A moment hierarchy for spins 1 on a truncated octahedron

All 24 sites have spin s = 1. H = Σ J Sᵢ·Sⱼ over 36 bonds:
J = 1 on the path 1–2–…–24, 1–6, 1–16, 2–15, 3–12, 4–11, 5–8, 7–18, 9–20, 10–21, 13–22, 14–23, 17–24, 19–24
It has 2.8×10¹¹ states and 48 site symmetries. Enclose its ground-state energy E₀.

Bounds are rounded outwards (lower ones down, upper ones up). Gaps and percentages come from the printed bounds.

Luttinger–Tisza. The matrix J has det(x − J) = (x + 3)(x + 1)³(x − 1)³(x − 3)(x² − 3)²(x² + 2x − 1)³(x² − 2x − 1)³. Its lowest eigenvalue is −3, so J + μ ⪰ 0 for μ = 3. Then H + ½Σ μSᵢ² is a sum of squares, and E₀ ≥ −½Σ μ s(s+1) = −½(24×3×2) ≥ −72.000. With s² instead, unentangled states have ⟨H⟩ ≥ −36.000.

Or split H into solvable pieces and their symmetry images, and add up the minima. S(A) sums the spins on the sites A:
  0.5 S₁·S(2,6,16) ≥ −0.5×1×(3 + 1) = −2 [24 images]
Pairs in several pieces get their full J: 2×0.5 = 1 on 1–2, 1–6 (and pairs equivalent by symmetry). So E₀ ≥ −24×2 = −48. Luttinger–Tisza's optimum would make 0.5 S₁·S(2,6,16) ≈ −3.0, below its minimum.

Singlets on 1–16, 2–15, 3–12, 4–11, 5–8, 6–7, 9–20, 10–21, 13–22, 14–23, 17–24, 18–19 give E₀ ≤ −12×2 = −24.

Matrix-product states of spin 0 keeping 10, 30, 100 and 300 multiplets (22 s) certify E₀ ≤ −43.702, −44.543, −44.736 and −44.753. From below, minimize ⟨H⟩ over moments that obey ⟨O†O⟩ ≥ 0 for O in a growing span of operators, and two commutator conditions that any ground state meets. Quadratics are Sᵢ·Sⱼ, Sᵢ×Sⱼ and the symmetric traceless tensors SᵢᵃSⱼᵇ (also with i = j). Gaps are relative to the best trial energy, −44.753:
  the identity and the 24 spins, which is Luttinger–Tisza with the best μ (12 moments, <0.1 s): E₀ ≥ −72.000, gap 61%
  + quadratics on the 36 bonds (103 moments, 0.1 s): E₀ ≥ −46.051, gap 2.9%
  + quadratics on 96 pairs within distance 2 (359 moments, 0.5 s): E₀ ≥ −45.581, gap 1.9%
  + quadratics on all 276 pairs (929 moments, 5 s): E₀ ≥ −45.253, gap 1.1%
  + ⟨[H, Sᵢ·Sⱼ×Sₖ]⟩ = 0 (929 moments, 5 s): E₀ ≥ −45.246, gap 1.1%
  + ⟨[O†, [H, O]]⟩ ≥ 0 (929 moments, 10 s): E₀ ≥ −45.145, gap 0.88%
  + Sᵢ(Sⱼ·Sₖ) and Sᵢ·Sⱼ×Sₖ on connected sites (2001 moments, 20 s): E₀ ≥ −44.868, gap 0.26%
So −1.8695 ≤ E₀/24 ≤ −1.8647. Entanglement gains at least −36 + 44.753 = 8.753, and the enclosure's width, 0.115, is 1.3% of that.

The quadratics gain 26.747 in reaching −45.253. That bound falls to −47.188 (7% of the gain lost) without Sᵢ·Sⱼ, falls to −54.424 (34% of the gain lost) without Sᵢ×Sⱼ and barely changes without the tensors.

Uncertified mean ⟨Sᵢ·Sⱼ⟩ in the last relaxation (trial state in brackets), for 216 of the 276 pairs:
  distance 1: −1.263 (−1.261) on 24 pairs like 1–2, −1.212 (−1.208) on 12 pairs like 1–6
  distance 2: 0.825 (0.828) on 48 pairs like 1–3, 0.921 (0.923) on 12 pairs like 1–15
  distance 3: −0.790 (−0.794) on 24 pairs like 1–4, −0.779 (−0.787) on 24 pairs like 1–8, −0.749 (−0.759) on 24 pairs like 1–12
  distance 4: 0.697 (0.710) on 12 pairs like 1–9
  distance 5: −0.692 (−0.708) on 24 pairs like 1–10
  distance 6: 0.675 (0.690) on 12 pairs like 1–21
The pieces' gap of 7.3% arises as the trial state's unrounded correlations give 0.5 S₁·S(2,6,16) ≈ −1.86 against −2.

With ⟨H⟩ at most the trial energy, quadratics and commutators certify that in any ground state ⟨Sᵢ·Sⱼ⟩, averaged over the 12 pairs like 1–6, is in [−1.307, −1.098], below the unentangled limit −1. Likewise S(S+1) ≤ 3.2, so the total spin is at most 1. As no loop is frustrated, Lieb–Mattis does better, and gives exactly 0.